A one-dimensional mixture of three Bose gases and one Fermi gas with contact repulsion

Spinless particles fill an infinite line, with ħ = 1, total density 1 and pair potentials λc δ(x − x′). We bound the ground-state energy per particle, E, at λ = 0.02, 0.2, 1 and 5.

Species | Density | Mass | c with A | c with B | c with C | c with D
A (boson) | 0.4 | 1 | 4 | 1 | 4 | 3
B (boson) | 0.2 | 1 | 1 | 8 | 2 | 4
C (boson) | 0.3 | 1.25 | 4 | 2 | 4 | 3
D (fermion) | 0.1 | 2 | 3 | 4 | 3 | –

Bounds on E and e(γ) are rounded outwards (lower ones down, upper ones up). Gaps come from the printed numbers.

A Lieb–Liniger gas of density n, inverse mass μ and coupling g has the energy density μn³e(γ)/2, with γ = g/(μn). Here e rises from γ at weak coupling to π²/3, and is enclosed from its integral equation, at the unrounded γ. The lowest state of any symmetry is bosonic, so this is a lower bound for any set of species that share μ and g. Split H into such pieces, where the μ's of those that hold a species add to at most its 1/mass, and the g's of those that hold a pair to at most its λc. The pieces' energies add to a lower bound. Like fermions never meet, so their coupling counts as ∞.

λ | Piece | n | μ | g | γ | e(γ) ≥ | Energy
0.02 | ABCD | 1 | 0.15 | 0.02 | 0.133 | 0.11382 | 0.008537
0.02 | ACD | 0.8 | 0.24 | 0.04 | 0.208 | 0.17077 | 0.010492
0.02 | AC | 0.7 | 0.41 | 0.02 | 0.0697 | 0.062193 | 0.004373
0.02 | BD | 0.3 | 0.11 | 0.06 | 1.82 | 0.98537 | 0.001463
0.02 | B | 0.2 | 0.74 | 0.08 | 0.541 | 0.39059 | 0.001156
So E ≥ 0.02602. Unused coupling: BC 0.02.
0.2 | ABCD | 1 | 0.2 | 0.2 | 1.00 | 0.6391 | 0.06391
0.2 | ACD | 0.8 | 0.3 | 0.4 | 1.67 | 0.9283 | 0.07129
0.2 | AC | 0.7 | 0.3 | 0.2 | 0.952 | 0.6156 | 0.03167
0.2 | B | 0.2 | 0.8 | 1.4 | 8.75 | 2.213 | 0.00708
So E ≥ 0.1739. Unused coupling: BC 0.2, BD 0.6.
1 | ABCD | 1 | 0.27 | 1 | 3.70 | 1.521 | 0.2053
1 | ACD | 0.8 | 0.23 | 1.5 | 8.15 | 2.160 | 0.1272
1 | AC | 0.7 | 0.3 | 1.37 | 6.52 | 1.986 | 0.1022
1 | A | 0.4 | 0.2 | 0.13 | 1.63 | 0.9121 | 0.0058
1 | B | 0.2 | 0.73 | 7 | 47.9 | 3.032 | 0.0089
So E ≥ 0.449. Unused coupling: AC 0.13, AD 0.5, BC 1, BD 3, CC 0.13, CD 0.5.
5 | ABCD | 1 | 0.5 | 4.86 | 9.72 | 2.290 | 0.573
5 | ABC | 0.9 | 0.019 | 0.135 | 7.89 | 2.136 | 0.015
5 | AC | 0.7 | 0.281 | 12.3 | 62.5 | 3.089 | 0.149
5 | A | 0.4 | 0.2 | 2.705 | 33.8 | 2.933 | 0.019
5 | B | 0.2 | 0.481 | 35.005 | 364 | 3.254 | 0.006
So E ≥ 0.76. Unused coupling: AB 0.005, AC 2.705, AD 10.14, BC 5.005, BD 15.14, CC 2.705, CD 10.14.

From above, a group of species shares one Lieb–Liniger wavefunction, with μ averaged over its particles and g over its pairs. Groups that overlap are independent, and add the mean field λc n n′ for each two of their species. Separate domains divide the line; n is then the density inside one, and its energy is weighted by its share.

λ | Group | Domain (share) | n | μ | g | γ | e(γ) ≤ | Energy
0.02 | AC | 1 (1) | 0.7 | 32/35 | 0.08 | 0.125 | 0.10726 | 0.016818
0.02 | B | 1 (1) | 0.2 | 1 | 0.16 | 0.800 | 0.53715 | 0.002149
0.02 | D | 1 (1) | 0.1 | 0.5 | ∞ | ∞ | 3.2899 | 0.000822
Mean field adds 0.009800, so E ≤ 0.02959.
0.2 | A | 1 (0.57) | 40/57 | 1 | 0.8 | 1.14 | 0.70586 | 0.06952
0.2 | B | 1 (0.57) | 20/57 | 1 | 1.6 | 4.56 | 1.6927 | 0.02084
0.2 | C | 2 (0.43) | 30/43 | 0.8 | 0.8 | 1.43 | 0.83481 | 0.04876
0.2 | D | 2 (0.43) | 10/43 | 0.5 | ∞ | ∞ | 3.2899 | 0.00445
Mean field adds 0.06993, so E ≤ 0.2135.
1 | A | 1 (0.56) | 5/7 | 1 | 4 | 5.60 | 1.863 | 0.1901
1 | B | 1 (0.56) | 5/14 | 1 | 8 | 22.4 | 2.777 | 0.0354
1 | C | 2 (0.32) | 15/16 | 0.8 | 4 | 5.33 | 1.823 | 0.1923
1 | D | 3 (0.12) | 5/6 | 0.5 | ∞ | ∞ | 3.290 | 0.0571
Mean field adds 0.1429, so E ≤ 0.618.
5 | AB | 1 (0.61) | 60/61 | 1 | 140/9 | 15.8 | 2.603 | 0.756
5 | C | 2 (0.3) | 1 | 0.8 | 20 | 25.0 | 2.824 | 0.339
5 | D | 3 (0.09) | 10/9 | 0.5 | ∞ | ∞ | 3.290 | 0.102
So E ≤ 1.20.

Method | λ = 0.02 | λ = 0.2 | λ = 1 | λ = 5
E ≥, pieces of one species (0.03 s per λ) | 0.01103 | 0.0585 | 0.115 | 0.14
E ≥, pieces of up to two species (0.1 s) | 0.02092 | 0.1352 | 0.330 | 0.48
E ≥, pieces of up to three species (0.2 s) | 0.02583 | 0.1720 | 0.444 | 0.72
E ≥, pieces of up to four species (0.2 s) | 0.02602 | 0.1739 | 0.449 | 0.76
E ≤, all independent | 0.03044 | 0.2526 | 1.086 | 5.00
E ≤, one group | 1.46400 | 1.4640 | 1.464 | 1.47
E ≤, all apart | 0.05769 | 0.3248 | 0.816 | 1.26
E ≤, best grouping | 0.02959 | 0.2135 | 0.618 | 1.20
best gap/upper bound | 12% | 19% | 27% | 37%